Two-electron density-matrix bounds for maleic anhydride (C₄H₂O₃), (12e, 12o)

The model geometry is planar C2v, with these bond lengths in Å: C1–O1, C4–O2 1.19; C1–C2, C3–C4 1.49; C1–O3, C4–O3 1.37; C2–C3 1.33; C2–H1, C3–H2 1.07. Angles: O3–C1–C2 107°, O1–C1–C2 130°, H1–C2–C1 122°. H is the Coulomb Hamiltonian of 12 electrons in the 12 natural orbitals of a ¹A₁ CASSCF/6-31G solution, with 19 inner orbitals (10 a₁, 1 b₁, 8 b₂) kept full. This finite model is defined by its integrals in double precision, and its lower bounds say nothing about the continuum.

Orbitals (C2v labels; main atomic weights):
1 (a₁): σ(C2–C3); C2/C3 2p 44%, C2/C3 2s 38%
2 (b₂): σ(C1–C2, C3–C4); C1/C4 2p 33%, C2/C3 2p 33%, C1/C4 2s 19%
3 (a₁): σ(C–C); C2/C3 2p 70%, C1/C4 2p 17%
4 (b₁): π(C–C); C2/C3 2p 56%, C1/C4 2p 21%
5 (a₂): π(C1–O1, C4–O2); O1/O2 2p 56%, C1/C4 2p 42%
6 (b₁): mixed π; O1/O2 2p 53%, C2/C3 2p 38%
7 (a₂): mixed π; C2/C3 2p 34%, O1/O2 2p 34%, C1/C4 2p 31%
8 (b₁): π*(C–O); C1/C4 2p 56%, O1/O2 2p 28%
9 (a₂): π*(C–C); C2/C3 2p 63%, C1/C4 2p 27%
10 (a₁): σ*(C1–C2, C3–C4); C2/C3 2p 27%, C1/C4 2s 26%, C1/C4 2p 23%
11 (b₂): σ*(C–C); C2/C3 2p 29%, C2/C3 2s 26%, C1/C4 2s 23%
12 (b₂): σ*(C2–C3); C2/C3 2p 64%, C2/C3 2s 32%

The determinant Φ with occupations |222222000000⟩ lies at −377.0225 hartree. E is H's lowest singlet eigenvalue, in millihartree (mEh) from there, and −E will be called the correlation energy. How closely does each positivity condition bound E, and what does it forbid?

Energy bounds are rounded outwards (lower ones down, upper ones up). The gaps and percentages that follow come from the printed numbers, and are rounded down where marked ≥.

⟨H⟩ is linear in the one- and two-electron density matrices (the moments), so its minimum under conditions that every state obeys is a lower bound, here certified in interval arithmetic. The minimizing moments are called the optimum. With annihilators a, occupations n = a†a and their total N, ⟨B†B⟩ ≥ 0 for any linear combination B of monomials aa (D), a†a† (Q) or a†a (G). For aaa (T1) or a†aa (T2), the three-electron terms cancel in ⟨B†B + BB†⟩ ≥ 0. The moments are spin-invariant, and obey the sum rules ⟨X(N − 12)⟩ = ⟨XS_z⟩ = 0 for X = 1 or a†a. So the 12 electrons form 21 singlet and 45 triplet pairs, as do the 12 holes. The 1,428 distinct moments fill blocks of these sizes.
operators | A₁ | A₂ | B₁ | B₂
D, Q, spin 0 | 24 | 18 | 18 | 18
D, Q, spin 1 | 12 | 18 | 18 | 18
G, spin 0 | 36 | 36 | 36 | 36
G, spin 1 | 36 | 36 | 36 | 36
T1, spin 1/2 | 143 | 143 | 143 | 143
T1, spin 3/2 | 55 | 55 | 55 | 55
T2, spin 1/2 | 432 | 432 | 432 | 432
T2, spin 3/2 | 198 | 198 | 198 | 198

H couples Φ by V = 122 mEh to a function with occupations |222211110000⟩ that lies Δ = 1147 above it, so those two alone reach about Δ/2 − √(V² + Δ²/4) = −13. Full CI (56,928 ¹A₁ functions) gives a state Ψ with the leading weights |222222000000⟩ 0.854, |222211110000⟩ 0.021, |222220200000⟩ 0.019, |222121101000⟩ 0.017, |222112110000⟩ 0.0067, |222202200000⟩ 0.0060 and occupations 1.985, 1.979, 1.976, 1.935, 1.926, 1.890, 0.125, 0.067, 0.057, 0.021, 0.020, 0.018. Ψ proves E ≤ −178.991 and is numerically exact, so a lower bound's gap to that is its own slack. Among cheaper upper bounds, CISD (191 functions) gives −160.9, CISDT (1,511 functions) gives −162.3 and CISDTQ (7,162 functions) gives −178.12.

In the ladder, Pauli caps each spin orbital at one electron. An eigenvalue is the least value of a condition's mean square over B with coefficients of norm 1, and the last column has those below −10⁻⁵ of the next two conditions, at each optimum.
conditions | E ≥ | gap | gap over −E | seconds | eigenvalues
D | −8686 | 8507.009 | 4753% | 0.8 | Q −4.9, G −29
D+Pauli | −7313 | 7134.009 | 3986% | 0.8 | Q −1.0, G −7.9
DQ | −4289 | 4110.009 | 2296% | 0.8 | G −5.0, T1 −0.50
DG | −213.7 | 34.709 | 19% | 1.3 | Q −0.052, T1 −0.051
DQG | −206.3 | 27.309 | 15% | 1.3 | T1 −0.0098, T2 −0.020
DQG+T1 | −189.87 | 10.879 | 6.1% | 4.7 | T2 −0.0069
DQG+T2 | −179.881 | 0.890 | 0.50% | 43 | T1 −0.00006
DQG+T1+T2 | −179.875 | 0.884 | 0.49% | 47 | –

D alone lets orbital 2 [σ(C1–C2, C3–C4)] hold 5.85 electrons, and Pauli closes 16% of the D gap.

The D+Pauli optimum violates Q, for example on orbitals 1 [σ(C2–C3)] and 3 [σ(C–C)]. For B = a†₁↑a†₃↑, B†B = (1−n₁↑)(1−n₃↑) = 1 − n₁↑ − n₃↑ + n₁↑n₃↑ has the rounded mean 0.000 in Ψ, but −0.993 in that optimum. In all, Q closes 42% of the D+Pauli gap. Imposing this inequality alone gives E ≥ −7142, or 5.7% of the gain from Q. All of Q on these 2 orbitals gives E ≥ −6712, or 20% of that gain.

The DQ optimum violates G, for example on orbitals 4 [π(C–C)] and 10 [σ*(C1–C2, C3–C4)]. For B = a†₄↑a₁₀↑, B†B = (1−n₄↑)n₁₀↑ = n₁₀↑ − n₄↑n₁₀↑ has the mean 0.001 in Ψ, but −1.968 in that optimum. In all, G closes 99.3% of the DQ gap. Imposing this inequality alone gives E ≥ −4284, or 0.1% of the gain from G. All of G on these 2 orbitals gives E ≥ −4284, or 0.1% of that gain.

The DG optimum violates Q, for example on orbitals 2 [σ(C1–C2, C3–C4)] and 6, 7 [mixed π]. Take B₁ = a†₇↑a†₇↓, B₂ = a†₆↑a†₆↓ and B₃ = a†₂↑a†₂↓.
rounded mean of | Ψ | DG
B₁†B₁ = (1−n₇↑)(1−n₇↓) = 1 − n₇↑ − n₇↓ + n₇↑n₇↓ | 0.908 | 0.894
B₂†B₂ = (1−n₆↑)(1−n₆↓) = 1 − n₆↑ − n₆↓ + n₆↑n₆↓ | 0.028 | 0.048
B₃†B₃ = (1−n₂↑)(1−n₂↓) = 1 − n₂↑ − n₂↓ + n₂↑n₂↓ | 0.004 | 0.005
B₁†B₂ = a₇↓a₇↑a†₆↑a†₆↓ = a†₆↑a†₆↓a₇↓a₇↑ | −0.137 | −0.175
B₁†B₃ = a₇↓a₇↑a†₂↑a†₂↓ = a†₂↑a†₂↓a₇↓a₇↑ | −0.013 | −0.083
B₂†B₃ = a₆↓a₆↑a†₂↑a†₂↓ = a†₂↑a†₂↓a₆↓a₆↑ | 0.003 | −0.003
For B = B₁ + 3B₂ + 4B₃, the last column gives ⟨B†B⟩ = 0.894 + 9×0.048 + 16×0.005 − 6×0.175 − 8×0.083 − 24×0.003 = −0.380, against 0.370 in Ψ. In all, Q closes 21% of the DG gap. Imposing this 3×3 block alone gains next to nothing. All of Q on these 3 orbitals gains next to nothing.

The DQG optimum violates T1, for example on orbitals 4 [π(C–C)], 5 [π(C1–O1, C4–O2)], 7 [mixed π], 8 [π*(C–O)] and 9 [π*(C–C)]. Take B₁ = a₉↑a₇↑a₄↑ and B₂ = a₈↑a₇↑a₅↑ (braces are anticommutators).
rounded mean of | Ψ | DQG
{B₁†, B₁} = n₄↑n₇↑n₉↑ + (1−n₄↑)(1−n₇↑)(1−n₉↑) = 1 − n₄↑ − n₇↑ − n₉↑ + n₄↑n₇↑ + n₄↑n₉↑ + n₇↑n₉↑ | 0.0067 | 0.0054
{B₂†, B₂} = n₅↑n₇↑n₈↑ + (1−n₅↑)(1−n₇↑)(1−n₈↑) | 0.0051 | 0.0015
{B₁†, B₂} = [n₇↑ + (1−n₇↑)]a†₄↑a†₉↑a₈↑a₅↑ = a†₄↑a†₉↑a₈↑a₅↑ | 0.0051 | 0.0058
In the last column the cross term's size exceeds the Cauchy–Schwarz limit √(0.0054×0.0015) = 0.0028. For B = B₁ − B₂, ⟨B†B + BB†⟩ = 0.0054 + 0.0015 − 2×0.0058 = −0.0047, against 0.0016 in Ψ. In all, T1 closes 60% of the DQG gap. Imposing this 2×2 block alone gains next to nothing. All of T1 on these 5 orbitals gains next to nothing.

The DQG optimum violates T2, for example on orbitals 1 [σ(C2–C3)], 3 [σ(C–C)], 7 [mixed π] and 12 [σ*(C2–C3)]. Take B₁ = a†₇↓a₁₂↑a₁↑ and B₂ = a†₇↓a₁₂↑a₃↑.
rounded mean of | Ψ | DQG
{B₁†, B₁} = n₁↑(1−n₇↓)n₁₂↑ + (1−n₁↑)n₇↓(1−n₁₂↑) = n₇↓ − n₁↑n₇↓ + n₁↑n₁₂↑ − n₇↓n₁₂↑ | 0.0051 | 0.0058
{B₂†, B₂} = n₃↑(1−n₇↓)n₁₂↑ + (1−n₃↑)n₇↓(1−n₁₂↑) | 0.0034 | 0.0009
{B₁†, B₂} = [(1−n₇↓)n₁₂↑ − n₇↓(1−n₁₂↑)]a†₁↑a₃↑ = −(n₇↓ − n₁₂↑)a†₁↑a₃↑ | 0.0033 | 0.0056
In the last column the cross term's size exceeds the Cauchy–Schwarz limit √(0.0058×0.0009) = 0.0023. For B = B₁ − B₂, ⟨B†B + BB†⟩ = 0.0058 + 0.0009 − 2×0.0056 = −0.0045, against 0.0019 in Ψ. In all, T2 closes 97% of the DQG gap. Imposing this 2×2 block alone gains next to nothing. All of T2 on these 4 orbitals gains next to nothing.

T2 closes 92% of the DQG+T1 gap. Its eigenvalue −0.0069 at that optimum belongs to B = 0.24 a†₇↓a₉↓a₆↑ + 0.24 a†₇↑a₉↑a₆↑ + 0.24 a†₄↓a₆↓a₆↑ + 0.22 a†₇↑a₈↑a₅↑ − 0.20 n₅↓a₆↑ + …

The optima's moments, here and above, are uncertified. In this selection, n with no arrow counts both spins, and S is an orbital's spin.
rounded mean of | Ψ | DQG+T1+T2 | DQG+T1 | DQG | DQ
n₁ | 1.985 | 1.985 | 1.983 | 1.980 | 1.000
n₂ | 1.979 | 1.979 | 1.974 | 1.971 | 1.000
n₃ | 1.976 | 1.975 | 1.970 | 1.971 | 1.000
n₄ | 1.935 | 1.935 | 1.933 | 1.929 | 1.000
n₅ | 1.926 | 1.926 | 1.925 | 1.923 | 1.000
n₆ | 1.890 | 1.889 | 1.879 | 1.862 | 1.000
n₇ | 0.125 | 0.126 | 0.142 | 0.155 | 1.000
n₈ | 0.067 | 0.068 | 0.069 | 0.070 | 1.000
n₉ | 0.057 | 0.058 | 0.059 | 0.063 | 1.000
n₁₀ | 0.021 | 0.021 | 0.025 | 0.030 | 1.000
n₁₁ | 0.020 | 0.020 | 0.021 | 0.025 | 1.000
n₁₂ | 0.018 | 0.019 | 0.020 | 0.022 | 1.000
a†₇↑a†₇↓a₆↓a₆↑ | −0.137 | −0.139 | −0.150 | −0.171 | 0.000
a†₇↑a†₇↓a₅↓a₅↑ | −0.078 | −0.078 | −0.071 | −0.073 | 0.000
a†₈↑a†₈↓a₅↓a₅↑ | −0.074 | −0.074 | −0.075 | −0.072 | 0.000
S₇·S₈ | −0.021 | −0.021 | −0.020 | −0.022 | 0.000
S₅·S₆ | −0.019 | −0.019 | −0.019 | −0.015 | 0.000

So −179.875 ≤ E ≤ −178.991. CISD provably holds at least 160.9/206.3 ≥ 77.9% of the correlation energy by DQG, and 160.9/179.875 ≥ 89.4% by DQG+T1+T2.